Weighted clusters for the spin-1/2 Heisenberg model on the tetragonal lattice, J = (1, 0.6)

Spins 1/2 sit on the infinite tetragonal lattice (square layers in a simple stack). Its 3D cell has one site (A), and A(1,0,0) is A shifted by (1,0,0) cells. Each cell's three bonds form two symmetry classes:
class 1, J₁ = 1: A–A(1,0,0), A–A(0,1,0) (in a layer, making sheets)
class 2, J₂ = 0.6: A–A(0,0,1) (between layers, making chains)
H = Σ J Sᵢ·Sⱼ counts each bond once, with ħ = 1. Bound the ground-state energy per site, e.

Bounds are rounded outwards (lower ones down, upper ones up), and a tiny safety margin can shift even round values. Unless stated otherwise, gaps and percentages come from the printed numbers.

Let c₁, c₂ be the means of ⟨S·S⟩ over each class. Then e = 2c₁ + 0.6 c₂. Adding angular momenta shows 4c₁ ≥ −3/2 on a four-arm star (A, A(1,0,0), A(−1,0,0), A(0,1,0), A(0,−1,0)) and 4c₁ + 2c₂ ≥ −2 on a six-arm star (A, A(1,0,0), A(−1,0,0), A(0,1,0), A(0,−1,0), A(0,0,1), A(0,0,−1)). Multiplying by 0.2 and 0.3 and summing gives e ≥ −0.9000.

Any state bounds e from above. These repeat a unit along the given cell vectors, perhaps with commuting or disjoint gates on top, so that interval arithmetic can evaluate them on the infinite lattice.
optimized unit | repeated by | e ≤
two unentangled spins | (1,1,0) (1,0,1) (0,1,1) | −0.65 + 10⁻⁶
two spins with 6 commuting gates exp(−iθSᶻSᶻ), one a bond, in local axes | (1,1,0) (1,0,1) (0,1,1) | −0.7738
one 16-site cluster | (2,−1,−1) (1,2,1) (0,2,−2) | −0.7346
one 16-site cluster joined by four 4-site gates | (2,2,0) (2,−1,1) (1,−1,−2) | −0.7712

For Anderson's cluster bound, spread one cell's total couplings, 2 for c₁ and 0.6 for c₂, over the matching terms in a cluster, to make an operator W. Averaged over its symmetry copies, ⟨W⟩ = e in the ground state, so e ≥ λ for its lowest eigenvalue λ. The weights can be tuned, and other terms added with weights that cancel over equivalent places, since neither changes that average. These are six of 44 clusters tried with tuned weights, each the best trade-off of bound and simplicity in its size range, except V, picked as a weaker contrast:
I, A with four of its six neighbours: A, A(0,0,1), A(0,0,−1), A(0,1,0), A(0,−1,0)
II, A with its six neighbours: A, A(0,0,1), A(0,0,−1), A(1,0,0), A(−1,0,0), A(0,1,0), A(0,−1,0)
III, A with its six neighbours and four further sites: A, A(0,0,1), A(0,0,−1), A(1,0,0), A(−1,0,0), A(0,1,0), A(0,−1,0), A(1,1,0), A(1,−1,0), A(−1,1,0), A(−1,−1,0)
IV, a class-2 bond with its ten neighbours: A, A(0,0,1), A(0,0,−1), A(0,0,2), A(1,0,0), A(−1,0,0), A(0,1,0), A(0,−1,0), A(1,0,1), A(−1,0,1), A(0,1,1), A(0,−1,1)
V, a class-1 square with eight of its 16 neighbours: A, A(1,0,0), A(1,1,0), A(0,1,0), A(0,0,1), A(0,0,−1), A(1,0,1), A(1,0,−1), A(0,1,1), A(0,1,−1), A(1,1,1), A(1,1,−1)
VI, a class-1 bond with its ten neighbours and four further sites: A, A(1,0,0), A(−1,0,0), A(2,0,0), A(0,0,1), A(0,0,−1), A(1,0,1), A(1,0,−1), A(0,1,0), A(0,−1,0), A(1,1,0), A(1,−1,0), A(−1,1,0), A(−1,−1,0), A(2,1,0), A(2,−1,0)

The table has certified lower bounds on e, with the number of free weights in brackets. The gap is from a row's best bound to the best trial state's energy, relative to that energy's magnitude, 0.7738.
cluster | sites | bonds by class | equal weights | tuned weights | added pair terms | added four-site terms | gap | seconds
I | 5 | 2+2 | −1.0837 | none free | none free | none free | 40% | <0.1
II | 7 | 4+2 | −0.8783 | none free | none free | none free | 14% | <0.1
III | 11 | 12+2 | −0.9948 | −0.8761 (1) | −0.8750 (3) | −0.8749 (11) | 13% | 0.6
IV | 12 | 8+7 | −0.9304 | −0.8757 (2) | −0.8752 (3) | −0.8752 (10) | 13% | 1
V | 12 | 12+8 | −1.0535 | −1.0412 (1) | −1.0410 (2) | −1.0408 (14) | 35% | 1
VI | 16 | 19+4 | −0.9782 | −0.8649 (6) | −0.8499 (18) | not run | 9.8% | 17
On VI, tuned weights close 55% of the gap from −0.9782 and added pair terms 7.3%. The 11 sites of III beat the 12 of V by 0.1659.

Number the sites of VI from 1 to 16. Each row's terms share its weight evenly.
for | terms | equal weight | mean in a ground state of that W | tuned weight
c₁ | 1–2 | 2/19 | −0.262 | 0.45
c₁ | 1–3, 2–4 | 4/19 | −0.269 | 0.45
c₁ | 1–9, 1–10, 2–11, 2–12 | 8/19 | −0.271 | 0.9
c₁ | 3–13, 3–14, 4–15, 4–16 | 8/19 | −0.429 | 0.06
c₁ | 5–7, 6–8 | 4/19 | −0.533 | 0.01
c₁ | 9–11, 10–12 | 4/19 | −0.360 | 0.06
c₁ | 9–13, 10–14, 11–15, 12–16 | 8/19 | −0.469 | 0.07
c₂ | 1–5, 1–6, 2–7, 2–8 | 0.6 | −0.356 | 0.6
Equal weights let c₁ be −0.533 on 5–7 but −0.262 on the equivalent 1–2. Tuning gives these two terms the weights 0.0050 and 0.45, and both means become −0.345 in a mixture of the tuned W's lowest states. For total Sᶻ = 0, 1, 2, 3, 4, W's lowest levels are −0.8649, −0.8593, −0.8469, −0.8252, −0.7910, and no other sector goes below the least of them. With these rounded weights, interval Cholesky factorization proves W ≥ −0.8649, so e ≥ −0.8649.

That optimum still tells apart operators that the lattice makes equivalent. Added terms equalize the sets (a), (b) and (c) in turn, each the best of up to four tried, using six of the twelve further free weights.
set | added terms | mean just before its turn | weight
(a) | S·S on 1–15, 1–16, 2–13, 2–14 | −0.196 | 0.32
(a) | S·S on 3–11, 3–12, 4–9, 4–10 | −0.273 | −0.14
(a) | S·S on 9–12, 10–11 | −0.275 | −0.14
(a) | S·S on 9–14, 10–13, 11–16, 12–15 | −0.272 | −0.04
(b) | S·S on 1–11, 1–12, 2–9, 2–10 | 0.230 | −0.56
(b) | S·S on 1–13, 1–14, 2–15, 2–16 | 0.229 | 0.3
(b) | S·S on 3–9, 3–10, 4–11, 4–12 | 0.237 | 0.26
(c) | S·S on 5–11, 5–12, 6–11, 6–12, 7–9, 7–10, 8–9, 8–10 | −0.323 | −0.06
(c) | S·S on 5–13, 5–14, 6–13, 6–14, 7–15, 7–16, 8–15, 8–16 | −0.302 | 0.06
The eight earlier weights are now 0.46, 0.55, 0.95, 0.05, 0.03, −0.07, 0.03, 0.6. With this rounding, W ≥ −0.8510, so e ≥ −0.8510, a gain of 0.0139. With unrounded weights, the three steps bring 87%, 7% and 6% of the gain. The table's −0.8499 comes from a separate certificate, with all 18 free weights tuned to seven decimals.

The best lower bound is the table's entry for VI with added pair terms, whose certificate isn't printed. So −0.8499 ≤ e ≤ −0.7738, which is 0.1238 to 0.1999 below the unentangled state's −0.65. Quantum Monte Carlo on 1000 sites at temperature 1/40 gives an uncertified −0.7906 ± 0.0001, 78% of the way from the lower bound to the upper.
uncertified mean | optimum of cluster VI | best trial state | difference × coefficient in e
c₁ | −0.3408 | −0.3094 | 0.0628
c₂ | −0.2806 | −0.2585 | 0.0133
The last column adds up to 0.0761, which is cluster VI's gap.

Retuning cluster IV, without added terms, at other values of J₂ gives these bounds, beside its uncertified means:
J₂ | e ≥ | c₁ | c₂
0 | −0.7501 | −0.38 | 0.00
0.2 | −0.7746 | −0.37 | −0.20
0.4 | −0.8211 | −0.36 | −0.26
0.8 | −0.9355 | −0.34 | −0.31
1 | −1.0001 | −0.33 | −0.33
1.4 | −1.1408 | −0.31 | −0.37
Used as a trial state at another J₂, the original ground state has energy e + (c₂)(J₂ − 0.6), which can't be below that row's bound. Since e ≤ −0.7738, J₂ = 1.4 gives c₂ ≥ (−1.1408 + 0.7738)/0.8 ≥ −0.459 and J₂ = 0 gives c₂ ≤ (−0.7501 + 0.7738)/(−0.6) ≤ −0.039.